Free energy of a mixed-spin Heisenberg cluster on an open chain of 3

Quantum spins a, c of size 5/2 and b of size 3/2 have H = ΣJ S·S′ = a·b − 2 b·c. With ħ and Boltzmann's constant 1, bound F = −T ln Z at T = 3.

Bounds are rounded outwards (lower ones down, upper ones up), and the gaps between them come from the printed numbers.

There are 6² × 4 = 144 states. With X = S(S + 1) = 35/4 and 15/4, the means mₙ of Hⁿ over them are m₁ = 0, m₂ = ΣJ²XX′/3 = ((15/4)×(35/4) + 4×(15/4)×(35/4))/3 = 875/16 and, with no triangles, m₃ = −ΣJ³XX′/6 = −((15/4)×(35/4) − 8×(15/4)×(35/4))/6 = 1225/32. Exact integer traces give the next ones as 4520495/768, 8639575/768, 9532869325/12288.

Adding angular momenta, a·b ≥ −21/4 and −2 b·c ≥ −15/2, so H ≥ −51/4. Likewise a·b ≤ 15/4 and −2 b·c ≤ 21/2, so H ≤ 57/4.

Z/144 is the mean over the spectrum of φ(x) = exp(−(1/3)x), whose derivatives alternate in sign. A Gauss, Radau or Lobatto rule replaces the spectrum by a few weighted nodes with the same first K moments. It fixes none, one or both of those two ends as nodes, and the others are the roots of an orthogonal polynomial. By Hermite's remainder it overestimates Z if it has a node at −51/4, and otherwise underestimates it.
K = 2: Radau gives (875/3476) φ(−51/4) + 0.7483 φ(875/204) ≈ 17.647 + 0.179, so F ≥ −23.552.
   Radau gives 0.7878 φ(−875/228) + (875/4124) φ(57/4) ≈ 2.831 + 0.002, so F ≤ −18.033.
K = 3: Lobatto gives 0.16857 φ(−51/4) + 0.69747 φ(175/508) + 0.13396 φ(57/4) ≈ 11.82 + 0.62 + 0.001, so F ≥ −22.473.
   Gauss, from the roots of 80x² − 56x − 4375, gives 0.52364 φ((7 − 6√609)/20) + 0.4764 φ((7 + 6√609)/20) ≈ 5.497 + 0.036, so F ≤ −20.041.
K = 4: Radau, from the roots of 70080x² − 450324x − 2111375, gives 0.11457 φ(−51/4) + 0.55152 φ(−3.1472) + 0.3339 φ(9.573) ≈ 8.032 + 1.575 + 0.014, so F ≥ −21.702.
   Radau, from the roots of 83040x² + 390348x − 2820125, gives 0.38505 φ(−8.6341) + 0.5272 φ(3.933) + 0.08779 φ(57/4) ≈ 6.846 + 0.142 + 0.001, so F ≤ −20.742.
K = 5: Lobatto, from the roots of x² − 0.7624x − 32.08, gives 0.08601 φ(−51/4) + 0.43864 φ(−5.2955) + 0.4095 φ(6.058) + 0.06589 φ(57/4) ≈ 6.030 + 2.563 + 0.054 + 0.001, so F ≥ −21.382.
   Gauss, from the roots of x³ − 1.75549x² − 106.402x + 57.7221, gives 0.283958 φ(−9.75657) + 0.4875 φ(0.5392) + 0.2285 φ(10.97) ≈ 7.339 + 0.407 + 0.006, so F ≤ −21.053.
K = 6: Radau, from the roots of x³ − 7.4491078x² − 69.815625x + 229.25983, gives 0.064611 φ(−51/4) + 0.339342 φ(−7.05444) + 0.42126 φ(2.770) + 0.17479 φ(11.73) ≈ 4.5296 + 3.5635 + 0.1673 + 0.0035, so F ≥ −21.246.
   Radau, from the roots of x³ + 4.1469x² − 78.656x − 142.73, gives 0.226049 φ(−10.3935) + 0.4260 φ(−1.723) + 0.29843 φ(7.970) + 0.049486 φ(57/4) ≈ 7.2246 + 0.7566 + 0.0209 + 0.0004, so F ≤ −21.148.

Twenty traces took <0.01 s. Gaps are relative to −T ln 144 − F, which is 6.28 at the last row's midpoint, and K = 11 is skipped.
K | F ≥ | F ≤ | gap
6 | −21.246 | −21.148 | 1.6%
7 | −21.207 | −21.180 | 0.43%
8 | −21.1934 | −21.1876 | 0.092%
9 | −21.1913 | −21.1900 | 0.021%
10 | −21.19068 | −21.19044 | 0.0038%
12 | −21.1905482 | −21.1905411 | 0.00011%
13 | −21.1905452 | −21.1905440 | 1.9×10⁻⁵%
For the lower bound at K = 6, the floor −12.30 from a certified diagonalization gives −21.234.

Lieb's coherent-state bounds put Z/144 between those of classical spins of lengths S and S + 1. On this tree they are products of sinh(u)/u over bonds, where u is |J|/T times the two lengths. The shorter spins have u = 5/4, 5/2 and the longer ones 35/12, 35/6, so −28.49 ≤ F ≤ −18.30.

The susceptibility has χT = tr M²e^(−H/T)/Z, with M = ΣSᶻ. The same rules bound that trace, on the spectrum weighted by M², and it is divided by the opposite bound on Z. The mean of M² over all states is ΣX/3 = 85/12, that of M²H is (2/9)ΣJXX′ = −175/24, and higher powers of H give 163625/576, −20335/96, 214851875/9216, 71777615/6144. With K = 12:
T | F ≥ | F ≤ | χT ≥ | χT ≤
12 | −61.806 | −61.805 | 7.299 | 7.300
6 | −33.765 | −33.764 | 6.849 | 6.850
3 | −21.191 | −21.190 | 5.392 | 5.393
3/2 | −15.905 | −15.902 | 3.507 | 3.517
3/4 | −13.78 | −13.71 | 2.01 | 2.51